One electron on the bare nuclei of C₄H₆O (SMILES C=CC1CO1)

The 11 nuclei of C₄H₆O are fixed by this idealized Z-matrix, in bohr and degrees:
C1
C2 C1 2.55
C3 C2 2.75 C1 126
C4 C3 2.85 C2 119 C1 80
O5 C4 2.7 C3 58 C2 110
H6 C1 2.05 C2 121 C3 0
H7 C1 2.05 C2 121 C3 180
H8 C2 2.05 C1 118 H6 180
H9 C3 2.05 C2 114 C1 −65
H10 C4 2.05 C3 118 O5 105
H11 C4 2.05 C3 119 O5 −105
One nonrelativistic electron in ℝ³ has H = −½Δ − Σ Zᵢ/rᵢ in atomic units. We enclose the deepest levels of this ion, C₄H₆O³⁷⁺.

Bounds are rounded outwards (lower ones down, upper ones up). Percentages come from the printed numbers.

Near a nucleus Z, the other 10 attract by Φ + U₁ + U₂ + …, where the multipole Uₗ has the angular mean square (Mₗrˡ)²/(2l+1), so M₁ is the field. Its 1s level should be near e = −Z²/2 − Φ. Distances are shown rounded, but all sums use them unrounded.
C1: Φ = 6/2.55 + 6/4.72 + 6/6.36 + 8/7.03 + 2×1/2.05 + 1/3.95 + 1/5.51 + 1/7.79 + 1/6.36 ≈ 7.402, so e ≈ −25.402. The fields, 0.92 from C2, 0.27 from C3, 0.24 from H6, 0.24 from H7 and 6 more, combine to M₁ = 1.31; M₂ = 0.453 and M₃ = 0.213.
C2: Φ = 6/2.55 + 6/2.75 + 6/4.83 + 8/4.73 + 2×1/4.01 + 1/2.05 + 1/4.04 + 1/6.53 + 1/5.22 ≈ 9.048, so e ≈ −27.048. The fields, 0.92 from C1, 0.79 from C3, 0.36 from O5, 0.26 from C4 and 6 more, combine to M₁ = 0.911; M₂ = 0.545 and M₃ = 0.251.
C3: Φ = 6/4.72 + 6/2.75 + 6/2.85 + 8/2.69 + 1/5.24 + 1/6.57 + 1/4.09 + 1/2.05 + 1/4.22 + 1/4.24 ≈ 10.075, so e ≈ −28.075. The fields, 1.1 from O5, 0.79 from C2, 0.74 from C4, 0.27 from C1 and 6 more, combine to M₁ = 1.12; M₂ = 0.506 and M₃ = 0.278.
C4: Φ = 6/6.36 + 6/4.83 + 6/2.85 + 8/2.7 + 1/6.46 + 1/8.19 + 1/6.04 + 1/4.20 + 2×1/2.05 ≈ 8.912, so e ≈ −26.912. The fields, 1.1 from O5, 0.74 from C3, 0.26 from C2, 0.24 from H10 and 6 more, combine to M₁ = 1.68; M₂ = 0.424 and M₃ = 0.229.
O5: Φ = 6/7.03 + 6/4.73 + 6/2.69 + 6/2.7 + 1/7.73 + 1/8.66 + 1/5.17 + 2×1/4.05 + 1/4.06 ≈ 7.750, so e ≈ −39.750. The fields, 0.83 from C3, 0.82 from C4, 0.27 from C2, 0.12 from C1 and 6 more, combine to M₁ = 1.86; M₂ = 0.417 and M₃ = 0.121.

Cutting space into disjoint balls and their exterior, with Neumann conditions, lowers every level. For a nucleus alone in a ball of radius d, the slopes of hydrogen's regular s and p solutions at Zd give floors, in units of Z²: O (d = 1) has its first two levels above −0.501×64 and −0.159×64; C (d = 0.9) has its first two levels above −0.504×36 and −0.183×36; H (d = 0.6) has no level under −2.557. In O5's ball the others attract by at most Σ Z/(distance − 1) ≈ 6/6.03 + 6/3.73 + 6/1.69 + 6/1.7 + 1/6.73 + 1/7.66 + 1/4.17 + 2×1/3.05 + 1/3.06, which rounds up to 11.2. The exterior's potential is harmonic, so it is lowest on some ball's surface. For each ball, here are that attraction, the floors under its first two levels, and the floor under the potential on its surface.
ball | others | first | second | surface
C1 | 10.3 | −28.5 | −16.9 | −17.0
C2, C4 | 12.8 | −31.0 | −19.4 | −19.5
C3 | 14.6 | −32.8 | −21.2 | −21.3
O5 | 11.2 | −43.3 | −21.4 | −19.2
H9 (the worst H) | 12.1 | −14.7 | – | −13.8
So at most 5 levels lie under ρ = −21.4, set by O5's second level, and the ground energy is at least −43.3, against −722 for the united atom.

With that count, Temple's lower bound lies about σ²/(−21.4 − e) under the energy of a trial function with variance σ². A plain 1s has σ² ≈ M₁²/Z² + 9M₂²/2Z⁴ + 45M₃²/Z⁶. The factor 1 + Σ Uₗ(1/(lZ²) + r/((l+1)Z)), over l ≤ L, cancels those multipoles and gains about 9M₁²/4Z⁴ + 15M₂²/2Z⁶ + 525M₃²/8Z⁸.
C1: σ² ≈ 1.31²/36 + 0.453²/288 + 0.213²/1037 ≈ 0.048, and with every remainder bounded it is at most 0.050, costing 0.050/4.00 = 0.013. Polarizing gains 0.0030 + 3.3×10⁻⁵ + 1.8×10⁻⁶, and leaves σ² ≤ 0.0012, 0.00017, 0.00011 for L = 1, 2, 3.
C2: σ² ≈ 0.911²/36 + 0.545²/288 + 0.251²/1037 ≈ 0.024, and with every remainder bounded it is at most 0.025, costing 0.025/5.65 = 0.0044. Polarizing gains 0.0014 + 4.8×10⁻⁵ + 2.5×10⁻⁶, and leaves σ² ≤ 0.0012, 0.00011, 3.0×10⁻⁵ for L = 1, 2, 3.
C3: σ² ≈ 1.12²/36 + 0.506²/288 + 0.278²/1037 ≈ 0.036, and with every remainder bounded it is at most 0.037, costing 0.037/6.68 = 0.0055. Polarizing gains 0.0022 + 4.1×10⁻⁵ + 3.0×10⁻⁶, and leaves σ² ≤ 0.0011, 0.00016, 5.5×10⁻⁵ for L = 1, 2, 3.
C4: σ² ≈ 1.68²/36 + 0.424²/288 + 0.229²/1037 ≈ 0.079, and with every remainder bounded it is at most 0.080, costing 0.080/5.51 = 0.015. Polarizing gains 0.0049 + 2.9×10⁻⁵ + 2.0×10⁻⁶, and leaves σ² ≤ 0.0014, 0.00030, 0.00023 for L = 1, 2, 3.
O5: σ² ≈ 1.86²/64 + 0.417²/910 + 0.121²/5825 ≈ 0.054, and with every remainder bounded it is at most 0.055, costing 0.055/18.4 = 0.0030. Polarizing gains 0.0019 + 5.0×10⁻⁶ + 5.7×10⁻⁸, and leaves σ² ≤ 0.00031, 3.1×10⁻⁵, 2.8×10⁻⁵ for L = 1, 2, 3.

Lehmann's method treats the 5 functions together: if (H−λ)(H−ρ) is negative on the span of m of them, m levels lie between λ and ρ. Terms between sites are bounded by Cauchy–Schwarz. This and Ritz's upper bounds take 0.6 s of interval arithmetic. The table has each level's enclosure without polarization, its widths before rounding as L grows, and the best enclosure.
level | near | L=0 | widths at L=1, 2, 3 | best | width/Φ
1 | O5 | [−39.7534, −39.7503] | 2×10⁻⁵, 1×10⁻⁶, 1×10⁻⁶ | [−39.752272, −39.752270] | 3×10⁻⁵%
2 | C3 | [−28.0808, −28.0752] | 0.0002, 2×10⁻⁵, 8×10⁻⁶ | [−28.077503, −28.077493] | 0.0001%
3 | C2 | [−27.0525, −27.0480] | 0.0002, 2×10⁻⁵, 6×10⁻⁶ | [−27.049585, −27.049578] | 8×10⁻⁵%
4 | C4 | [−26.927, −26.911] | 0.0002, 5×10⁻⁵, 4×10⁻⁵ | [−26.91677, −26.91672] | 0.0006%
5 | C1 | [−25.415, −25.401] | 0.0003, 4×10⁻⁵, 2×10⁻⁵ | [−25.40494, −25.40490] | 0.0005%

The C levels spread over at least 2.67, from C3 up to C1. To more digits C4's e is in [−26.9117786, −26.9117785], so level 4 lies between 0.00494 and 0.00500 below it. The balls' −43.3 was 8.9% too low.